Local energies of the spin-½ Heisenberg J₁–J₂ chain

Each site n ∈ ℤ has a spin Sₙ of length ½ (ħ = 1), and

H = Σₙ [Sₙ·Sₙ₊₁ − 1.5 Sₙ·Sₙ₊₂].

Bound the ground-state energy per site, e, by Barta's inequality with Jastrow functions.

Bounds are rounded outwards (lower ones down, upper ones and ⟨H⟩ up), but a fraction's decimal after ≈ is rounded to the nearest. Gaps come from the printed bounds.

Turning S₁, S₃, … by π about z leaves no positive off-diagonal element. The ground state is then nonnegative, so for any ψ > 0, e is an average of the local energy Hψ/ψ per site over configurations, and at least its minimum.

For ψ = 1 the local energy is −0.125 on the repeated pattern ↑, −1.125 on ↑↓, −19/24 on ↑↑↓ and −0.625 on ↑↑↑↓, and a search of all patterns finds nothing lower than −1.125.

For ψ = Πₙ u^(2 SᶻₙSᶻₙ₊₁), lowering Sᶻₙ and raising Sᶻₙ₊₁ multiplies ψ by u^(−2Sᶻₙ₋₁ + 2Sᶻₙ₊₂); lowering Sᶻₙ and raising Sᶻₙ₊₂, by u^(−2Sᶻₙ₋₁ + 2Sᶻₙ₊₃) (with the values before the move).

pattern | local energy | at u = 7/9
↑ | −0.125 | −0.1250
↑↓ | −0.625 − 0.5u² | −0.9275
↑↑↓ | −7/24 − 0.5u² | −0.5941
↑↑↑↓ | −0.625 | −0.6250
↑↑↓↓ | −0.375 − 0.25u⁻² | −0.7883
↑↑↑↓↓↓ | 5/24 − (2/3)u⁻² | −0.8937

Each piece of the local energy depends on at most five consecutive spins, so a configuration is a path through overlapping words, and the lowest is a cycle. The table shows a few, including the lowest from a search of them all, the pattern ↑↓, so e ≥ −601/648 ≈ −0.9275.

A matrix-product state of bond dimension 32 gives e ≤ −0.758. Each row below optimizes one factor for every product of z components of its type and of even degree. The factors printed above were simplified, so a row of the same type can do better. A gap is the distance to −0.758 as a fraction of |e| ≈ 0.758.

products | factors | e ≥ | gap | some lowest patterns | ⟨H⟩ in ψ | time
pairs, distance ≤ 1 | 1 | −0.921 | 22% | ↑↓, ↑↑↑↓↓↓ | −0.709 | 0.01 s
pairs, distance ≤ 2 | 2 | −0.894 | 18% | ↑↓, ↑↑↓↓, ↑↑↑↓↓ | −0.706 | 0.01 s
pairs, distance ≤ 3 | 3 | −0.826 | 9.0% | ↑↓, ↑↑↑↓↓↓, ↑↑↑↑↓↓↓↓ | −0.728 | 0.02 s
pairs, distance ≤ 4 | 4 | −0.820 | 8.2% | ↑↓, ↑↑↑↓↓↓, ↑↑↓↓↑↓ | −0.726 | 0.03 s
pairs, distance ≤ 5 | 5 | −0.804 | 6.1% | ↑↓, ↑↑↓↑↑↓↓↓, ↑↑↓↑↑↓↓↓↓ | −0.736 | 0.1 s
pairs, distance ≤ 6 | 6 | −0.803 | 5.9% | ↑↓, ↑↑↑↑↓↓↓↓, ↑↑↓↑↑↓↓↓ | not computed | 0.5 s
degree ≤ 4, distance ≤ 5 | 15 | −0.792 | 4.5% | ↑↓, ↑↑↓↓, ↑↑↓↓↑↓ | −0.740 | 0.3 s
degree ≤ 4, distance ≤ 6 | 26 | −0.787 | 3.8% | ↑↓, ↑↑↓↓, ↑↑↓↓↑↓ | not computed | 2 s

So local energies and that state give −0.787 ≤ e ≤ −0.758. The lower bound comes from the optimized factors of the row “degree ≤ 4, distance ≤ 6”, by a separate certificate that is not printed. For comparison, locally translation-invariant density matrices on nine spins give e ≥ −0.778 (0.4 s), a gap of 0.020, which is 1.5 times narrower than the 0.029 of local energies. Altogether, with those density matrices, −0.778 ≤ e ≤ −0.758.